Grand potential of free fermions on the hyperoctagon lattice with two types of bond at T = 1

The infinite hyperoctagon lattice has sites A, B, C and D in each cell (r₁,r₂,r₃). With a bare letter meaning cell 0, the bonds of type 1 are the translates of A–B, A–C(1,0,0) and A–D(0,0,−1); those of type 2 are the translates of B–C, B–D and C–D(0,1,0). Spinless fermions hop with the one-particle matrix h, whose elements are −2 on type 1 and −1 on type 2, at zero chemical potential. With Boltzmann's constant 1, bound W = −T ln 2 − Ω, where Ω is the grand potential per site.

Bounds are rounded outwards (lower ones down, upper ones up), and the gaps between them come from the printed numbers.

Over h's eigenvalues ε, Ω = ⟨ε⟩/2 − T⟨ln 2cosh(ε/2T)⟩. So W is the mean of g(x) = ln cosh((1/2)√x) over the spectrum of x = h². As a sum of T ln(1 + x/ν²) over Matsubara frequencies ν, g has derivatives of alternating sign. The absolute entries of h map the site weights (3, 2, 2, 2) to (12, 10, 10, 10), at most 5 times as much, so x ≤ 25.

Summing the squares in a row of hᵏ gives the diagonal of h²ᵏ.
At A, h²: 3×2² = 12; h⁴: 12² + 6×2² = 168; h⁶: 3×28² + 6×4² + 6×2² = 2472; h⁸: 168² + 6×38² + 12×8² + 6×4² + 6×2² = 37776.
At B, C and D, h²: 2² + 2×1² = 6; h⁴: 6² + 2×4² + 2×2² + 2×1² = 78; h⁶: 28² + 2×11² + 8×4² + 2×2² + 2×1² = 1164; h⁸: 78² + 2×64² + 2×38² + 2×16² + 4×8² + 16×4² + 2×2² + 2×1² = 18198.

For k = 0, 1, …, the moments mₖ = ⟨xᵏ⟩ begin 1, 15/2, 201/2, 1491, 46185/2, 369585, 6086421, 102798630. The means of (25 − x)xᵏ begin 35/2, 87, 2043/2, 28365/2, 415455/2, 3153204.

A Gauss, Radau or Lobatto rule replaces the spectrum by a few weighted nodes with the same moments up to order K, fixing none, one or both ends of x's range as nodes. The others are the roots of a polynomial that is orthogonal under the weight which vanishes at those ends. The rule integrates a Hermite interpolant of g, whose remainder has one sign, so rules with a node at 0 give lower bounds and the others upper bounds.
K = 1: Lobatto gives (7/10) g(0) + (3/10) g(25), so W ≥ 0.544.
   Gauss gives g(15/2), so W ≤ 0.739.
K = 2: Radau gives (59/134) g(0) + (75/134) g(67/5), so W ≥ 0.650.
   Radau gives 0.8738 g(174/35) + (177/1402) g(25) ≈ 0.458 + 0.229, so W ≤ 0.687.
K = 3: Lobatto gives 0.4036 g(0) + 0.55886 g(681/58) + 0.03753 g(25) ≈ 0 + 0.58799 + 0.06806, so W ≥ 0.6560.
   Gauss, from the roots of 59x² − 983x + 1443, gives 0.5619 g(1.627) + 0.43806 g(15.034) ≈ 0.1073 + 0.5546, so W ≤ 0.6619.
K = 4: Radau, from the roots of 481x² − 10377x + 43429, gives 0.32103 g(0) + 0.32225 g(5.6812) + 0.356722 g(15.8926) ≈ 0 + 0.1891 + 0.4703, so W ≥ 0.6594.
   Radau, from the roots of 13743x² − 212431x + 253887, gives 0.5278 g(1.305) + 0.4604 g(14.15) + 0.01184 g(25) ≈ 0.0818 + 0.5574 + 0.0215, so W ≤ 0.6607.
K = 5: Lobatto, from the roots of 84629x² − 1593275x + 4911260, gives 0.2751 g(0) + 0.307113 g(3.88362) + 0.4113219 g(14.94296) + 0.006437 g(25) ≈ 0 + 0.129806 + 0.518427 + 0.011674, so W ≥ 0.65990.
   Gauss, from the roots of 27884x³ − 838067x² + 6457999x − 5784303, gives 0.488829 g(1.02817) + 0.3262825 g(11.53222) + 0.184888 g(17.4951) ≈ 0.060305 + 0.338606 + 0.261312, so W ≤ 0.66023.

Gaps are relative to the last row's midpoint, W ≈ 0.660, and K = 9 is skipped.
K | W ≥ | W ≤ | gap/W
6 | 0.660124 | 0.660181 | 0.0086%
7 | 0.660138 | 0.660153 | 0.0023%
8 | 0.6601449 | 0.6601488 | 0.00059%
10 | 0.66014601 | 0.66014623 | 3.3×10⁻⁵%
These rules and 14 exact moments took 0.3 s. The high-temperature series begins 15/16 − 67/128 + 497/960 − 52343/86016 ≈ 0.3232. At K = 8, knowing only x ≤ 50 gives W ≤ 0.6601507, and having no ceiling W ≤ 0.6601530, which multiply the gap by 1.5 and 2.1.

The derivatives of ½√x tanh(√x/2T) and of √x alternate too. At K = 10, the first gives the energy −1.0084812 ≤ ⟨H − μN⟩ ≤ −1.0084784 per site, hence for the entropy s = (⟨H − μN⟩ − Ω)/T, 0.3448119 ≤ s ≤ 0.3448151. The second gives −1.180 ≤ Ω ≤ −1.162 at T = 0.